Which of P, Q, G, T1 and T2 are needed: 8 electrons in 7 orbitals of the triplet [CH2]OC[O] with its H5–C1–O2–C3 dihedral at 90°

The triplet C₂H₄O₂ (SMILES [CH2]OC[O], with its heavy atoms numbered from the left), turned about its C1–O2 bond so that the dihedral H5–C1–O2–C3 is 90° (from 134°). Bond lengths in Å: C1–O2 1.36; C1–H6 1.08. We keep 8 electrons in 7 atom-centred combinations of ROHF/6-31G orbitals of the triplet, and freeze the other 24. They are 1 = sp(C1→O2), 2 = sp(O2→C1), 3 = sp(C1→H6), 4 = s(H6), 5 = p(O2), 6 = p(O4), 7 = p(C1).

H = Σ h_pq E_pq + ½ Σ (pq|rs)(E_pq E_rs − δ_qr E_ps), where E_pq = a_p†a_q + b_p†b_q, and a and b annihilate up and down electrons. Our bounds are for this finite model, defined by these rounded integrals, with h_pq = h_qp, (pq|rs) = (qp|rs) = (rs|pq) and all others zero. Repulsion integrals under 4 were replaced by their mean field. All energies are in millihartree.
h11 = −3519, h22 = −4243, h33 = −3356, h44 = −2496, h55 = −3632, h66 = −2032, h77 = −3043, h12 = −548, h13 = −192, h14 = −68, h15 = 16, h16 = 2, h17 = 23, h24 = −31, h25 = 13, h26 = −7, h27 = −14, h34 = −407, h35 = 78, h36 = 7, h37 = −12, h45 = −10, h47 = 11, h56 = 22, h57 = −21, h67 = 6
(11|11) = 760, (11|22) = 545, (11|33) = 637, (11|44) = 370, (11|55) = 423, (11|66) = 201, (11|77) = 560, (22|22) = 1068, (22|33) = 392, (22|44) = 263, (22|55) = 782, (22|66) = 223, (22|77) = 392, (33|33) = 818, (33|44) = 501, (33|55) = 326, (33|66) = 187, (33|77) = 578, (44|44) = 818, (44|55) = 236, (44|66) = 171, (44|77) = 361, (55|55) = 776, (55|66) = 223, (55|77) = 334, (66|66) = 732, (66|77) = 188, (77|77) = 563
(12|12) = 16, (13|13) = 65, (14|14) = 7, (15|15) = 6, (17|17) = 50, (23|23) = 4, (25|25) = 78, (34|34) = 13, (37|37) = 65, (47|47) = 5
(11|12) = 30, (11|13) = 24, (11|14) = 22, (11|17) = −13, (11|34) = −19, (11|37) = 10, (11|47) = −5, (22|12) = 6, (22|13) = 29, (22|14) = 19, (22|17) = −12, (22|23) = −33, (22|24) = −6, (22|27) = 15, (22|34) = −10, (22|37) = 11, (22|45) = −6, (22|47) = −6, (33|13) = 16, (33|15) = −11, (33|17) = 4, (33|23) = 16, (33|25) = −7, (33|27) = −4, (33|34) = 6, (33|35) = 13, (33|37) = −4, (44|13) = 11, (44|14) = −29, (44|15) = −10, (44|17) = 7, (44|23) = 10, (44|25) = −8, (44|34) = 21, (44|35) = 6, (44|45) = −5, (44|47) = 14, (55|12) = −6, (55|13) = 21, (55|14) = 15, (55|17) = −7, (55|23) = −24, (55|24) = −4, (55|27) = 10, (55|34) = −7, (55|37) = 8, (55|45) = −6, (55|47) = −5, (55|56) = −4, (66|13) = 8, (66|14) = 4, (66|17) = 12, (66|37) = 14, (66|47) = 5, (77|12) = 5, (77|14) = 11, (77|17) = −21, (77|23) = 7, (77|34) = −8, (77|35) = 5, (77|37) = −19, (77|47) = −6
(12|13) = 7, (12|35) = −4, (13|14) = −4, (13|15) = −8, (13|23) = −5, (13|25) = −13, (13|37) = 5, (14|34) = −4, (15|25) = 7, (17|37) = 22, (17|47) = 4, (25|57) = 6, (37|47) = 4

We want the energy E of the lowest triplet to within 1.5. In which order should the standard conditions be added, and which make others redundant? The variational 2-RDM (two-electron reduced density matrix) lower bound, or bootstrap, is a semidefinite program. Its unknowns are the one- and two-body moments (expectation values), and it minimizes ⟨H⟩ under conditions that the true state meets. The moments that it finds, the minimizer, need not be those of any state. They can be taken real, and averaged over spin rotations. For an open shell, averaging over rotations makes the program smaller but the bound weaker. They obey the sum rules ⟨N⟩ = 8, ⟨E_pq N⟩ = 8⟨E_pq⟩ and ⟨S²⟩ = 2. The usual conditions are ⟨O†O⟩ ≥ 0 for every O that removes two electrons (the P condition), adds two (Q) or moves one (G), and each splits into a singlet and a triplet block by the spin of O. We start with Q alone. We leave aside doublet T2, which is by far the largest block. At each step we try several further conditions, and keep the cheapest that meets the target, or else the cheapest that gains at least three quarters as much as the best.

For orbital 1, say, α1 = a1†a1, β1 = b1†b1, α1′ = 1 − α1, n1 = E11, m1 = 2 − n1, q1 = n1 − 1, S1 is its spin, and s1 projects on single occupation. A configuration lists the number of electrons in each orbital. The upper bound comes from a trial state, here the lowest triplet eigenvector, at −16855.111. Its main configurations, with their weights rounded down, are 1111211 30.5%, 0211211 19.9%, 1120211 13.4%, 0220211 9.6%, 1102211 8.3%, 2011211 5.8%. Numbers are computed in floating point unless they are called proved. Proved bounds are rounded outwards. Unproved energies and gains can be off by 1 in their last digit, as we round them so that they add up. Working uses the printed numbers, an expectation value given without working uses the unrounded moments, and a 0 may be a small number rounded.

Step 1. Q alone gives −18777.638, which leaves a gap of 1922.527. We show a few of the moments, rounded, in units of 10⁻³. We mostly pick ones that differ a lot from the trial state's, or that a test below depends on.
moment | meaning | trial state | minimizer
s4 | s(H6) singly occupied | 583 | 2128
q1q4 | excess electrons in sp(C1→O2) times excess electrons in s(H6) | 38 | 2987
S2·S4 | spin correlation of sp(O2→C1) and s(H6) | 5 | −697
E21 | an electron from sp(C1→O2) to sp(O2→C1) | 950 | 1470
E21m1 | an electron from sp(C1→O2) to sp(O2→C1), times holes in sp(C1→O2) | 620 | −2
E21n2 | an electron from sp(C1→O2) to sp(O2→C1), times electrons in sp(O2→C1) | 620 | 1468
E21E43 | electrons from sp(C1→O2) to sp(O2→C1) and from sp(C1→H6) to s(H6) | 896 | 2732
Against the trial state, the minimizer changes the terms of H that move no electrons by −1195.50. Among the others, it saves most on moving an electron from sp(C1→O2) to sp(O2→C1) (−493.04), then an electron from sp(C1→H6) to s(H6) (−198.76).

To find the numbered tests, we scan thousands of simple inequalities at the minimizer, and pick a few that it breaks, favouring short ones with a large estimated gain.

(1) This tests the amplitude for moving two electrons from sp(C1→O2) and sp(C1→H6) to sp(O2→C1) and s(H6) with the G operators u = a1†a4 and v = a2†a3.
⟨u†u⟩ = ⟨α1′α4⟩ = ⟨¼ − ¼ q1 + ¼ q4 − ¼ q1q4 − ⅓ S1·S4⟩ = 250 − ¼(−437) + ¼(−1172) − ¼(2987) − ⅓(−530) ≈ −504, which is already impossible
⟨v†v⟩ = ⟨α2′α3⟩ = ⟨¼ − ¼ q2 + ¼ q3 − ¼ q2q3 − ⅓ S2·S3⟩ = 250 − ¼(−549) + ¼(177) − ¼(1178) − ⅓(−131) ≈ 181
⟨u†v⟩ = ⟨−a2†a4†a3a1⟩ = ⟨−⅙ E21E43 + ⅙ E41E23⟩ = −⅙(2732) + ⅙(−1333) = −677.5
For O = 3u + 2v, ⟨O†O⟩ = 9(−504) + 4(181) + 12(−677.5) = −11942, which is impossible. The trial state gives 662.

(2) This tests the amplitude for moving an electron from sp(C1→O2) to sp(O2→C1) with the P operators u = a1b1, v = a1b2 and w = a2b2.
⟨u†u⟩ = ⟨α1β1⟩ = ⟨½ + ½ q1 − ½ s1⟩ = 500 + ½(−437) − ½(1433) = −435, which is already impossible
⟨v†v⟩ = ⟨α1β2⟩ = ⟨¼ + ¼ q1 + ¼ q2 + ¼ q1q2 − ⅓ S1·S2⟩ = 250 + ¼(−437) + ¼(−549) + ¼(−1984) − ⅓(−1) ≈ −492, which is already impossible
⟨w†w⟩ = ⟨α2β2⟩ = ⟨½ + ½ q2 − ½ s2⟩ = 500 + ½(−549) − ½(1545) = −547, which is already impossible
⟨u†v⟩ = ⟨b2†b1α1⟩ = ⟨½ E21 − ½ E21m1⟩ = ½(1470) − ½(−2) = 736
⟨u†w⟩ = ⟨a2†b2†b1a1⟩ = ⟨½ E21²⟩ = ½(−4) = −2
⟨v†w⟩ = ⟨a2†a1β2⟩ = ⟨½ E21n2⟩ = ½(1468) = 734
For O = u − v + w, ⟨O†O⟩ = −435 + (−492) + (−547) − 2(736) + 2(−2) − 2(734) = −4418, which is impossible. The trial state gives 162.

Erdahl's T1 condition is ⟨O†O + OO†⟩ ≥ 0 for any sum O of products of three annihilators. The three-body terms cancel. T2 is like T1, but for products of a creator followed by two annihilators. Doublet or quartet limits O to that spin.
A condition's cost is its number of Lagrange multipliers: one for an equation or inequality, and r(r + 1)/2 for each spin block with r rows, which makes 3724 for P, Q and G. Its least eigenvalue is that of its matrix at the current minimizer, in the moments' units, with a row for each distinct product of operators. Its gain is the rise in the bound when we add it and solve again.
condition | cost | least eigenvalue | gain
singlet P | 406 | −1975 | 1604.818
triplet P | 231 | −569 | 1178.789
singlet G | 1225 | −5906 | 1900.959
triplet G | 1225 | −2645 | 1603.572
doublet T1 | 6328 | −1983 | 1882.919
quartet T1 | 630 | −573 | 1128.602
quartet T2 | 10878 | −2654 | 1643.544
We keep singlet P, and the gap falls to 317.709.

Step 2.
moment | meaning | trial state | minimizer
q7 | excess electrons in p(C1) | 4 | 733
s7 | p(C1) singly occupied | 994 | 250
q1q6 | excess electrons in sp(C1→O2) times excess electrons in p(O4) | −1 | 1502
q4q6 | excess electrons in s(H6) times excess electrons in p(O4) | −1 | −848
E71 | an electron from sp(C1→O2) to p(C1) | 1 | 91

(3) This tests a diagonal element of T1 on s(H6) and p(O4), with u = a4a6b6, writing (u,v) for ⟨u†v + vu†⟩.
(u,u) = ⟨α4α6β6 + α4′α6′β6′⟩ = ⟨½ − ½ s6 + ½ q4q6⟩ = 500 − ½(987) + ½(−848) = −417.5, which is impossible. The trial state gives 1.

(4) This tests a diagonal element of T2 on sp(C1→O2), s(H6) and p(O4), with u = a1†a4a6.
(u,u) = ⟨α1′α4α6 + α1α4′α6′⟩ = ⟨¼ − ¼ q1q4 − ¼ q1q6 + ¼ q4q6 − ⅓ S1·S4 − ⅓ S1·S6 + ⅓ S4·S6⟩ = 250 − ¼(118) − ¼(1502) + ¼(−848) − ⅓(−11) − ⅓(329) + ⅓(−103) ≈ −507, which is impossible. The trial state gives 237.

condition | cost | least eigenvalue | gain
triplet P | 231 | −442 | 173.020
singlet G | 1225 | −1118 | 301.425
triplet G | 1225 | −308 | 178.915
doublet T1 | 6328 | −595 | 304.181
quartet T1 | 630 | −462 | 219.261
quartet T2 | 10878 | −615 | 262.339
We keep singlet G, and the gap falls to 16.284.

Step 3.
moment | meaning | trial state | minimizer
S1·S7 | spin correlation of sp(C1→O2) and p(C1) | 19 | 49
S2·S6 | spin correlation of sp(O2→C1) and p(O4) | −6 | 5
S2·S7 | spin correlation of sp(O2→C1) and p(C1) | −20 | −53
S3·S4 | spin correlation of sp(C1→H6) and s(H6) | −423 | −457
E35 | an electron from p(O2) to sp(C1→H6) | −134 | −138

(5) This tests the amplitude for moving an electron from p(O2) to sp(C1→H6) with the T1 operators u = a3a4b6 and v = a4a5b6.
(u,u) = ⟨α3α4β6 + α3′α4′β6′⟩ = ⟨¼ + ¼ q3q4 + ¼ q3q6 + ¼ q4q6 + ⅓ S3·S4 − ⅓ S3·S6 − ⅓ S4·S6⟩ = 250 + ¼(−376) + ¼(0) + ¼(−1) + ⅓(−457) − ⅓(6) − ⅓(6) ≈ −0.6, which is already impossible
(v,v) = ⟨α4α5β6 + α4′α5′β6′⟩ = ⟨¼ + ¼ q4 + ¼ q6 − ¼ q4m5 + ¼ q4q6 − ¼ m5q6 + ⅓ S4·S5 − ⅓ S4·S6 − ⅓ S5·S6⟩ = 250 + ¼(−100) + ¼(3) − ¼(6) + ¼(−1) − ¼(3) + ⅓(−11) − ⅓(6) − ⅓(2) ≈ 217
(u,v) = ⟨a3†a5 − a3†a5α4 − a3†a5β6⟩ = ⟨−⅙ E35q4 − ⅓ E35q6 + ⅙ E45E34 − ⅙ E65E36⟩ = −⅙(−44) − ⅓(−1) + ⅙(232) − ⅙(69) ≈ 35
For O = 6u − v, (O,O) = 36(−0.6) + 217 − 12(35) ≈ −225, which is impossible. The trial state gives 47.

(6) This tests the spins and occupations of sp(C1→O2), sp(O2→C1) and p(O4) with the T2 operators u = a6†a1a2, v = b6†a1b2 and w = b6†b1a2.
(u,u) = ⟨α1α2α6′ + α1′α2′α6⟩ = ⟨¼ + ¼ q1q2 − ¼ q1q6 − ¼ q2q6 + ⅓ S1·S2 − ⅓ S1·S6 − ⅓ S2·S6⟩ = 250 + ¼(−436) − ¼(0) − ¼(1) + ⅓(−422) − ⅓(5) − ⅓(5) = −3.25, which is already impossible
(v,v) = ⟨α1β2β6′ + α1′β2′β6⟩ = ⟨¼ + ¼ q1q2 − ¼ q1q6 − ¼ q2q6 − ⅓ S1·S2 + ⅓ S1·S6 − ⅓ S2·S6⟩ = 250 + ¼(−436) − ¼(0) − ¼(1) − ⅓(−422) + ⅓(5) − ⅓(5) ≈ 281
(w,w) = ⟨β1α2β6′ + β1′α2′β6⟩ = ⟨¼ + ¼ q1q2 − ¼ q1q6 − ¼ q2q6 − ⅓ S1·S2 − ⅓ S1·S6 + ⅓ S2·S6⟩ = 250 + ¼(−436) − ¼(0) − ¼(1) − ⅓(−422) − ⅓(5) + ⅓(5) ≈ 281
(u,v) = ⟨a2†b6†b2a6⟩ = ⟨−⅔ S2·S6⟩ = −⅔(5) ≈ −3.3
(u,w) = ⟨a1†b6†b1a6⟩ = ⟨−⅔ S1·S6⟩ = −⅔(5) ≈ −3.3
(v,w) = ⟨−a1†b2†b1a2⟩ = ⟨⅔ S1·S2⟩ = ⅔(−422) ≈ −281
For O = 2u + v + w, (O,O) = 4(−3.25) + 281 + 281 + 4(−3.3) + 4(−3.3) + 2(−281) ≈ −39, which is impossible. The trial state gives 3.9.

condition | cost | least eigenvalue | gain
triplet P | 231 | −4.7 | 1.242
triplet G | 1225 | −16 | 10.192
doublet T1 | 6328 | −12 | 12.136
quartet T1 | 630 | −6.4 | 5.257
quartet T2 | 10878 | −18 | 12.484
The last addition has cut the gain of triplet P from 173.020 to 1.242. We keep triplet G, and the gap falls to 6.092.

Step 4. The unit is now 10⁻⁴.
moment | meaning | trial state | minimizer
S1·S2 | spin correlation of sp(C1→O2) and sp(O2→C1) | −4012 | −4045
S1·S7 | spin correlation of sp(C1→O2) and p(C1) | 192 | 375
S2·S7 | spin correlation of sp(O2→C1) and p(C1) | −203 | −388
E31 | an electron from sp(C1→O2) to sp(C1→H6) | 216 | 203
E71E37 | electrons from sp(C1→O2) to p(C1) and from p(C1) to sp(C1→H6) | −247 | −540
Against the trial state, the minimizer changes the terms of H that move no electrons by −6.70. Among the others, it saves most on moving an electron from sp(C1→O2) to sp(C1→H6) (−1.09), then an electron from p(O2) to sp(C1→H6) (−0.80), then a pair from sp(C1→O2) to sp(C1→H6) (−0.69).

(7) This tests the amplitude for moving an electron from sp(C1→O2) to sp(C1→H6) with the T1 operators u = a1a2b7, v = a1b2a7 and w = a2b3a7.
(u,u) = ⟨α1α2β7 + α1′α2′β7′⟩ = ⟨¼ + ¼ q1q2 + ¼ q1q7 + ¼ q2q7 + ⅓ S1·S2 − ⅓ S1·S7 − ⅓ S2·S7⟩ = 10
(v,v) = ⟨α1β2α7 + α1′β2′α7′⟩ = ⟨¼ + ¼ q1q2 + ¼ q1q7 + ¼ q2q7 − ⅓ S1·S2 + ⅓ S1·S7 − ⅓ S2·S7⟩ = 2957
(w,w) = ⟨α2β3α7 + α2′β3′α7′⟩ = ⟨¼ + ¼ q2q3 + ¼ q2q7 + ¼ q3q7 − ⅓ S2·S3 + ⅓ S2·S7 − ⅓ S3·S7⟩ = 2407
(u,v) = ⟨−a2†b7†b2a7⟩ = ⟨⅔ S2·S7⟩ = −259
(u,w) = ⟨a7†b3†b7a1⟩ = ⟨⅙ E31 + ⅙ E31q7 + ⅓ E71E37⟩ = −143
(v,w) = ⟨a2†b3†b2a1⟩ = ⟨⅙ E31 + ⅙ E31q2 + ⅓ E21E32⟩ = 32
For O = 15u + v + w, (O,O) = 225(10) + 2957 + 2407 + 30(−259) + 30(−143) + 2(32) = −4382, which is impossible. The trial state gives 2706.

(8) This tests the spins and occupations of sp(C1→O2), sp(O2→C1) and p(C1) with the T2 operators u = b1†a1a2 and v = b7†a2a7.
(u,u) = ⟨α1β1′α2 + α1′β1α2′⟩ = ⟨½ s1 + ⅔ S1·S2⟩ = ½(5400) + ⅔(−4045) ≈ 3.3
(v,v) = ⟨α2α7β7′ + α2′α7′β7⟩ = ⟨½ s7 + ⅔ S2·S7⟩ = ½(9918) + ⅔(−388) ≈ 4700
(u,v) = ⟨a1†b7†b1a7⟩ = ⟨−⅔ S1·S7⟩ = −⅔(375) = −250
For O = 20u + v, (O,O) = 400(3.3) + 4700 + 40(−250) = −3980, which is impossible. The trial state gives 3563.

condition | cost | least eigenvalue | gain
triplet P | 231 | 0.12 | 0.000
doublet T1 | 6328 | −60 | 4.265
quartet T1 | 630 | −13 | 0.280
quartet T2 | 10878 | −38 | 2.411
We keep doublet T1, and the gap falls to 1.827.

Step 5.
moment | meaning | trial state | minimizer
S1·S2 | spin correlation of sp(C1→O2) and sp(O2→C1) | −4012 | −4020
S1·S7 | spin correlation of sp(C1→O2) and p(C1) | 192 | 264
S2·S7 | spin correlation of sp(O2→C1) and p(C1) | −203 | −288
E31 | an electron from sp(C1→O2) to sp(C1→H6) | 216 | 225
E35 | an electron from p(O2) to sp(C1→H6) | −1343 | −1364

(9) This tests the spins and occupations of sp(C1→O2), sp(O2→C1) and p(C1) with the T2 operators u = b2†a2a7 and v = b1†a1a7.
(u,u) = ⟨α2β2′α7 + α2′β2α7′⟩ = ⟨½ s2 + ⅔ S2·S7⟩ = ½(5381) + ⅔(−288) = 2498.5
(v,v) = ⟨α1β1′α7 + α1′β1α7′⟩ = ⟨½ s1 + ⅔ S1·S7⟩ = ½(5375) + ⅔(264) = 2863.5
(u,v) = ⟨−a1†b2†b1a2⟩ = ⟨⅔ S1·S2⟩ = ⅔(−4020) = −2680
For O = 17u + 16v, (O,O) = 289(2498.5) + 256(2863.5) + 544(−2680) = −2797.5, which is impossible. The trial state gives 2459.

condition | cost | least eigenvalue | gain
triplet P | 231 | 7.1 | 0.000
quartet T1 | 630 | −2.8 | 0.037
quartet T2 | 10878 | −9.9 | 0.642
We keep quartet T2, and the gap falls to 1.185.

That meets the target. Have later blocks made earlier ones redundant? We try without each, as long as one of P, Q and G stays whole to keep the moments bounded.
without | cost saved | gap
singlet Q | 406 | 2.746
triplet Q | 231 | 1.223
singlet P | 406 | 1.256
singlet G | 1225 | 5.360
triplet G | 1225 | 1.303
doublet T1 | 6328 | 3.681
quartet T2 | 10878 | 1.827
We drop triplet G, the most costly that the target can spare.

without | cost saved | gap
singlet P | 406 | 1.943
singlet G | 1225 | 5.844
doublet T1 | 6328 | 3.800
quartet T2 | 10878 | 4.148
The target needs each of these.

T2′ extends T2 by letting each of its two squares add its own single annihilators, on any of the same orbitals, to O.
We are left with singlet Q, triplet Q, singlet P, singlet G, doublet T1 and quartet T2, which cost 19474 and leave 1.303. For comparison, P, Q and G leave 6.092, and all nine blocks leave 1.184. Adding all of T2′ to those, at a cost of 74781, would leave 0.053.

For the member of the multiplet with Sz = S, which S₊ annihilates, instead of the average over rotations, P, Q and G alone would cost 10675 and leave an energy gap of 1.818.

For the conditions that we kept, the Lagrange multipliers write H as a constant plus terms with nonnegative expectation values (a sum-of-squares certificate, too long to print). Rounding them and the trial state, checking in exact arithmetic and rounding the result outwards proves −16856.414 ≤ E ≤ −16855.111.
Evaluating the certificate in the trial state shows where the remaining gap is, rounded so as to add up: 0.061 in singlet Q, 0.005 in triplet Q, 0.015 in singlet P, 0.190 in singlet G, 0.559 in doublet T1 and 0.473 in quartet T2.